# Aronszajn's intermediate Hamiltonians, which keep a few squares of a positive perturbation: one Cl–O σ bond of ClO⁻ at 2.30 Å

ClO⁻, with its nuclei 2.30 Å apart along z. We keep 2 electrons in 6 localized RHF/cc-pVDZ orbitals, and freeze the other 24. Filled in the mean field: 1 = σ(Cl–O). Empty: 2 = σ*(Cl–O), 3 = outer hybrid(Cl), 4 = outer σ(Cl–O), 5 = outer dxz(Cl), 6 = outer dyz(Cl). Outer orbitals lie beyond the valence shells. The exchange integrals (pq|pq) listed below are rounded up, to keep the repulsion positive.

H = Σ h_pq E_pq + ½ Σ (pq|rs) (E_pq E_rs − δ_qr E_ps), where E_pq = a†_p↑ a_q↑ + a†_p↓ a_q↓. It is defined by these rounded integrals, in units of 10 millihartree, with h_pq = h_qp and (pq|rs) = (qp|rs) = (rs|pq). Any others are zero.
h11 = −73, h22 = −33, h33 = 27, h44 = 42, h55 = 36, h66 = 36, h12 = −5, h13 = −10, h14 = 1, h23 = −1, h24 = 8, h34 = 1
(11|11) = 50, (11|22) = 38, (11|33) = 48, (11|44) = 45, (11|55) = 49, (11|66) = 49, (22|22) = 69, (22|33) = 30, (22|44) = 35, (22|55) = 30, (22|66) = 30, (33|33) = 51, (33|44) = 44, (33|55) = 50, (33|66) = 50, (44|44) = 46, (44|55) = 47, (44|66) = 47, (55|55) = 59, (55|66) = 53, (66|66) = 59
(12|12) = 10, (13|13) = 10, (14|14) = 7, (15|15) = 8, (16|16) = 8, (23|23) = 3, (24|24) = 4, (25|25) = 2, (26|26) = 2, (34|34) = 3, (35|35) = 3, (36|36) = 3, (45|45) = 3, (46|46) = 3, (56|56) = 3
(11|12) = 5, (11|13) = 10, (11|14) = −1, (11|23) = 5, (11|24) = −3, (11|34) = 3, (22|12) = −14, (22|13) = 5, (22|23) = 1, (22|24) = 8, (33|12) = 9, (33|13) = 10, (33|14) = −3, (33|23) = 5, (33|24) = −5, (33|34) = 4, (44|12) = 5, (44|13) = 5, (44|14) = −5, (44|23) = 2, (44|24) = −4, (44|34) = 4, (55|12) = 10, (55|13) = 8, (55|14) = −6, (55|23) = 4, (55|24) = −6, (55|34) = 5, (66|12) = 10, (66|13) = 8, (66|14) = −6, (66|23) = 4, (66|24) = −6, (66|34) = 5
(12|13) = 2, (12|14) = −3, (12|23) = 2, (12|24) = −5, (12|34) = 2, (13|14) = 1, (13|23) = 4, (14|23) = 1, (14|24) = 2, (14|34) = −2, (15|25) = 3, (15|35) = 2, (15|45) = −2, (16|26) = 3, (16|36) = 2, (16|46) = −2, (24|34) = −1, (25|35) = 1, (25|45) = −1, (26|36) = 1, (26|46) = −1

Proved bounds are rounded outwards, and the gaps between them come from the printed numbers. Means, estimates and other approximate numbers below are rounded one at a time, so a list of them can miss its exact total in the last digit, and one that shows as zero may just be small.

Let E be the lowest energy of 2 electrons in a singlet. The plan is to write H = B + V, where B's spectrum is known and V is positive, and then to keep just enough of V. We use the whole space to decide what to keep. But the proof needs V's action on only a few states, so it also works when there are infinitely many, provided that B has only finitely many levels, and no continuum, below E. Write n1 = E_11, T12 = E_12 + E_21 and so on.

## A trial state

H is small enough to diagonalize numerically, so we use the ground state and its energy to choose a short trial state, allowing up to nine configurations and 30 determinants in all. For an upper bound, mix these configurations, where |0↑0↓00⟩ means a†_2↑ a†_4↓ acting on the vacuum, and so on:
φ1 = |200000⟩
φ2 = |020000⟩
φ3 = |000020⟩ + |000002⟩
φ4 = |002000⟩
φ5 = |0↑0↓00⟩ − |0↓0↑00⟩
φ6 = |000200⟩
φ7 = |↑↓0000⟩ − |↓↑0000⟩
φ8 = |0↑↓000⟩ − |0↓↑000⟩
The determinant |200000⟩ has the energy −2·73 + 50 = −96. By the Slater–Condon rules, the lower triangle of ⟨φi|H + 96|φj⟩ is
φ1: 0
φ2: 10, 99
φ3: 16, 4, 460
φ4: 10, 3, 6, 201
φ5: −6, 32, −4, 0, 288
φ6: 7, 4, 6, 3, 8, 226
φ7: 0, −38, 12, 8, −8, 4, 76
φ8: 4, 0, 4, 8, 2, −2, −6, 246
Take ψ = 200 φ1 − 24 φ2 − 6 φ3 − 9 φ4 + 7 φ5 − 6 φ6 − 9 φ7 − 3 φ8. Then ⟨ψ|H + 96|ψ⟩ = −106689 and ⟨ψ|ψ⟩ = 41043, so E ≤ −96 − 106689/41043 ≤ −98.59.

## Choosing the solvable part

Put only the repulsion of the density's fluctuation into V. That is ½ Σ (pq|rs) δE_pq δE_rs, with each δE measured from its mean in φ1, and an exact Cholesky factorization shows that it is a sum of squares. What it leaves of H is
−100 − 19.5 n1 − 2 n2 + 86.5 n3 + 99 n4 + 95 n5 + 95 n6 + 3.5 T12 − 2 T13 + 6.5 T14 + 4.5 T23 + 2.5 T24 + 2.5 T34
Squaring a_p ± a_q and its adjoint bounds each ±T_pq by n_p + n_q, by 4 − n_p − n_q, and so by 2. Use the first if φ1 has fewer than two electrons in p and q, the second if it has more, and otherwise 2. Putting those squares into V too leaves
B = −124 − 19.5 n1 − 9 n2 + 79.5 n3 + 94 n4 + 95 n5 + 95 n6

From here on, measure energies from −96, so that the upper bound from ψ is −2.59. With the occupations written in a row, the lowest of B's 21 singlet levels are
−67 for 200000, −56.5 for 110000, −46 for 020000, 32 for 101000, 42.5 for 011000, 46.5 for 100100
Each square that we keep will have rank one, so adding it to B can lift only one level past a given energy. So a tight bound needs a square for each level of B below E. If no level lies between E and the energy of ψ, that is three squares.

## Keeping one square

Since V = H − B is positive, the Cauchy–Schwarz inequality gives V ≥ V|ψ⟩⟨ψ|V/⟨ψ|V|ψ⟩. More generally, for several states u,
V ≥ Σ V|u_j⟩ (S⁻¹)_jk ⟨u_k|V, with S_jk = ⟨u_j|V|u_k⟩,
because the difference is (1 − R)† V (1 − R), for R = Σ |u_j⟩ (S⁻¹)_jk ⟨u_k|V. Call B plus the right-hand side H′. It acts on each u just as H does, so it is best to start with a good trial state.
For the normalized ψ, V has a mean of about 62.7, and Vψ has a length of about 64.7, with 96% of its weight on 200000, leaving out any smaller parts.

The lowest levels of H′ are now about −56.54, −46.18 and −2.65. In its lowest state, the part of V that has been left out has a mean of about 94.10.

## The second square

Let w be the lowest state of H′, normalized, and V′ the part of V that is left out. Adding a state χ to the u raises the energy of w by ⟨χ|V′|w⟩²/⟨χ|V′|χ⟩, but the lowest level can't rise past the present second one. For each new square, we evaluate that formula for every configuration of up to six determinants that the u don't already span. The leading candidates are those in the top three, either by that formula or by their weight in w. Here are the leading candidates out of 21 configurations, with computed values.

|200000⟩: weight 0.004 in w, raises its energy by 5.45, new lowest level −56.00
|↑↓0000⟩ − |↓↑0000⟩: weight 0.996 in w, raises its energy by 94.08, new lowest level −47.09
|020000⟩: weight 0.000 in w, raises its energy by 4.45, new lowest level −56.25

Take χ1 = |↑↓0000⟩ − |↓↑0000⟩. For the normalized χ1, V has a mean of about 94.5, and Vχ1 has a length of about 99.0, with 91% of its weight on 110000 and 7.4% on 020000, leaving out any smaller parts.

The lowest levels of H′ are now about −47.09, −2.65 and 29.83. In its lowest state, the part of V that has been left out has a mean of about 126.24.

## The third square

|200000⟩: weight 0.016 in w, raises its energy by 96.44, new lowest level −2.66
|020000⟩: weight 0.894 in w, raises its energy by 126.24, new lowest level −2.65
|0↑0↓00⟩ − |0↓0↑00⟩: weight 0.000 in w, raises its energy by 4.64, new lowest level −44.60
|002000⟩: weight 0.000 in w, raises its energy by 0.40, new lowest level −46.81

Take χ2 = |020000⟩. For the normalized χ2, V has a mean of about 145.0, and Vχ2 has a length of about 149.8, with 94% of its weight on 020000, 3.2% on 110000 and 2.3% on 010100, leaving out any smaller parts.

The lowest levels of H′ are now about −2.65, 22.38 and 36.16. In its lowest state, the part of V that has been left out has a mean of about 0.08.
The lowest level is now within about 12% of the upper bound, which is our rule for stopping.

## Proving the bound

Completing squares in two different orders shows that the number of levels of H′ below L is the number of levels of B below L, less the number of negative eigenvalues of the Weinstein–Aronszajn matrix
W_jk = S_jk + ⟨u_j|V (B − L)⁻¹ V|u_k⟩.
Take L = −2.66, which has three levels of B below it. With the states as written, and not normalized, the lower triangle of W is about
ψ: −341
χ1: 50.4, −172
χ2: −196, 154, −345
Gaussian elimination in exact arithmetic, on the unrounded matrix, gives pivots of about −341, −164 and −136, of which three are negative. So H′ has no level below L, and E ≥ −96 − 2.66 = −98.66.

## Result

So −98.66 ≤ E ≤ −98.59 is proved for this Hamiltonian. The window is 0.07 wide (about 0.70 millihartree), against the 2.59 by which the upper bound lies below the mean-field determinant. Diagonalizing in floating point gives E ≈ −98.62, which isn't part of the proof.